Bounds on He₅⁸⁺ (trigonal bipyramid, R = 1.25 bohr) carried over from other molecules

Two electrons move in the continuum around fixed nuclei: He(1) and He(2) are the poles of a trigonal bipyramid with every edge R, and He(3), He(4) and He(5) go round its equator, where R = 1.25. In atomic units Ĥ = h₁ + h₂ + 1/r₁₂, with h = −∇²/2 − 2/r_He(1) − 2/r_He(2) − 2/r_He(3) − 2/r_He(4) − 2/r_He(5). Energies omit the nuclear repulsion, 9·4/1.25 + 4/2.041 ≈ 30.760. The point group is D3h, with He(1) at (0, 0, 1.02) and He(3) at (0.72, 0, 0) and the others placed by symmetry. How well do certified results for other charges and sizes bound the energy E of its lowest singlet and triplet, with no new integral?

Bounds are rounded outwards (lower ones down, upper ones up), with L/κ and its weighted sum rounded down and the cost of missing charge up. Percentages come from the printed numbers.

Let another molecule have the certified lower bound L, and fit on some of these centres when enlarged κ times. Scaling gives κT − ΣZ/r + 1/r₁₂ ≥ L/κ with its charges Z, where T is the kinetic energy. Averaging over equivalent placings shares those charges out. From a library of solved molecules of comparable charge and size, a linear program picks some, with weights w that use no more repulsion than Ĥ has (Σw ≤ 1), and leave a share t = 1 − Σwκ ≥ 0 of T. If charges totalling z are missing once w is rounded down, they and tT are bounded like a hydrogenic atom, which costs z²/t for singlets and 5z²/(8t) for triplets. Then E is at least Σ wL/κ less that cost. Each row names a molecule, its charges and the centres that it is put on, and κ is the first two centres' distance here over that in the molecule (rounded up if irrational).

singlets of diatomics | L | κ | Z at He(1) | Z at He(3) | L/κ | w
Li₂⁴⁺ (3, 3) on He(3), He(4) | −11.539 | 1.25/2 = 0.625 | 0 | 2 | −18.463 | 0.302
B₂⁸⁺ (5, 5) on He(3), He(4) | −32.327 | 1.25/1.25 = 1 | 0 | 10/3 | −32.327 | 0.418
N₂¹²⁺ (7, 7) on He(1), He(2) | −57.682 | 2.041241/1.5 ≈ 1.36083 | 7 | 0 | −42.388 | 0.232
O₂¹⁴⁺ (8, 8) on He(1), He(2) | −76.025 | 2.041241/1.25 ≈ 1.633 | 8 | 0 | −46.556 | 0.046
weighted sum |  | 0.99758056 | 1.992 | 749/375 | −31.0642 | 0.998

With z = 2·0.008 + 3·1/375 and t = 0.00241944, E ≥ −31.0642 − 0.2381 = −31.3023.

singlets of up to four centres | L | κ | Z at He(1) | Z at He(3) | L/κ | w
N₂¹²⁺ (7, 7) on He(1), He(2) | −65.942 | 2.041241/0.8 ≈ 2.55156 | 7 | 0 | −25.844 | 0.075
N₂¹²⁺ (7, 7) on He(1), He(2) | −62.137 | 2.041241/1 ≈ 2.04125 | 7 | 0 | −30.441 | 0.066
He₄⁶⁺ (2, 2, 2, 2) on He(1), He(3), He(4), He(5) | −10.481 | 1.25/2 = 0.625 | 1 | 2 | −16.770 | 0.714
Be₄¹⁴⁺ (4, 4, 4, 4) on He(1), He(3), He(4), He(5) | −51.168 | 1.25/0.8 = 1.5625 | 2 | 4 | −32.748 | 0.142
weighted sum |  | 0.9942145 | 1.985 | 1.996 | −20.5715 | 0.997

With z = 2·0.015 + 3·0.004 and t = 0.0057855, E ≥ −20.5715 − 0.3050 = −20.8765.

singlets of up to five centres | L | κ | Z at He(1) | Z at He(3) | L/κ | w
He₂H₃⁵⁺ (2, 2, 1, 1, 1) on He(1), He(2), He(3), He(4), He(5) | −9.865 | 2.041241/2.44949 ≈ 5/6 | 2 | 1 | −11.838 | 0.4375
He₂H₃⁵⁺ (2, 2, 1, 1, 1) on He(1), He(2), He(3), He(4), He(5) | −7.217 | 2.041241/4.082483 ≈ 0.5 | 2 | 1 | −14.434 | 11/48
Be₄¹⁴⁺ (4, 4, 4, 4) on He(1), He(3), He(4), He(5) | −51.168 | 1.25/0.8 = 1.5625 | 2 | 4 | −32.748 | 1/3
weighted sum |  | 1 | 2 | 2 | −19.4030 | 1

No charge is missing, so E ≥ −19.4030. From above, the library's best singlet trial function for this shape, that of He₃H₂⁶⁺ (1, 1, 2, 2, 2) on He(1), He(2), He(3), He(4), He(5), with κ = 5/6, has T ≤ 3.392, 1/r₁₂ ≤ 0.911 and Σ1/r ≥ 1.512 at He(1)/He(2) and 2.311 at He(3)/He(4)/He(5), so E ≤ 3.392/(5/6)² + (0.911 − 4·1.512 − 6·2.311)/(5/6) ≤ −17.919.

triplets of diatomics | L | κ | Z at He(1) | Z at He(3) | L/κ | w
Li₂⁴⁺ (3, 3) on He(3), He(4) | −11.508 | 1.25/2 = 0.625 | 0 | 2 | −18.413 | 0.188
Be₂⁶⁺ (4, 4) on He(3), He(4) | −20.686 | 1.25/1.5 = 5/6 | 0 | 8/3 | −24.824 | 0.194
B₂⁸⁺ (5, 5) on He(3), He(4) | −32.235 | 1.25/1.25 = 1 | 0 | 10/3 | −32.235 | 0.331
N₂¹²⁺ (7, 7) on He(1), He(2) | −57.681 | 2.041241/1.5 ≈ 1.36083 | 7 | 0 | −42.387 | 0.285
weighted sum |  | 59880193/60000000 | 1.995 | 599/300 | −31.0276 | 0.998

With z = 2·0.005 + 3·1/300 and t = 119807/60000000, E ≥ −31.0276 − 0.1253 = −31.1529.

triplets of up to four centres | L | κ | Z at He(1) | Z at He(3) | L/κ | w
B₂⁸⁺ (5, 5) on He(1), He(2) | −32.235 | 2.041241/1.25 ≈ 1.633 | 5 | 0 | −19.740 | 0.095
NC¹¹⁺ (7, 6) on He(1), He(2) | −54.574 | 2.041241/1 ≈ 2.04125 | 6.5 | 0 | −26.736 | 0.08
He₄⁶⁺ (2, 2, 2, 2) on He(1), He(3), He(4), He(5) | −9.861 | 1.25/2 = 0.625 | 1 | 2 | −15.778 | 0.648
Be₄¹⁴⁺ (4, 4, 4, 4) on He(1), He(3), He(4), He(5) | −46.390 | 1.25/0.8 = 1.5625 | 2 | 4 | −29.690 | 0.175
weighted sum |  | 0.9968725 | 1.993 | 1.996 | −19.4341 | 0.998

With z = 2·0.007 + 3·0.004 and t = 0.0031275, E ≥ −19.4341 − 0.1351 = −19.5692.

triplets of up to five centres | L | κ | Z at He(1) | Z at He(3) | L/κ | w
He₂H₃⁵⁺ (2, 2, 1, 1, 1) on He(1), He(2), He(3), He(4), He(5) | −9.523 | 2.041241/2.44949 ≈ 5/6 | 2 | 1 | −11.428 | 0.4375
He₂H₃⁵⁺ (2, 2, 1, 1, 1) on He(1), He(2), He(3), He(4), He(5) | −7.211 | 2.041241/4.082483 ≈ 0.5 | 2 | 1 | −14.422 | 11/48
Be₄¹⁴⁺ (4, 4, 4, 4) on He(1), He(3), He(4), He(5) | −46.390 | 1.25/0.8 = 1.5625 | 2 | 4 | −29.690 | 1/3
weighted sum |  | 1 | 2 | 2 | −18.2015 | 1

No charge is missing, so E ≥ −18.2015. From above, the library's best triplet trial function for this shape, that of He₃H₂⁶⁺ (1, 1, 2, 2, 2) on He(1), He(2), He(3), He(4), He(5), with κ = 5/6, has T ≤ 4.805, 1/r₁₂ ≤ 0.680 and Σ1/r ≥ 1.407 at He(1)/He(2) and 2.362 at He(3)/He(4)/He(5), so E ≤ 4.805/(5/6)² + (0.680 − 4·1.407 − 6·2.362)/(5/6) ≤ −16.024.

Solving this system directly shows the losses. In brackets is each bound's distance from the direct upper bound, relative to the ionization energy (the ion's ground energy, from a separate trial function, less this level's upper bound: −9.662 + 18.182 = 8.520 for ¹A₁′, −9.662 + 16.542 = 6.880 for ³A₂″):

spin | direct enclosure | direct, without electron repulsion | carried lower bounds | carried upper bound
singlet | [−18.182782, −18.182290] | −19.326 (13%) | −31.3023 (154%), −20.8765 (32%), −19.4030 (14%) | −17.919 (3.1%)
triplet | [−16.5421004, −16.5420419] | −17.310 (11%) | −31.1529 (212%), −19.5692 (44%), −18.2015 (24%) | −16.024 (7.5%)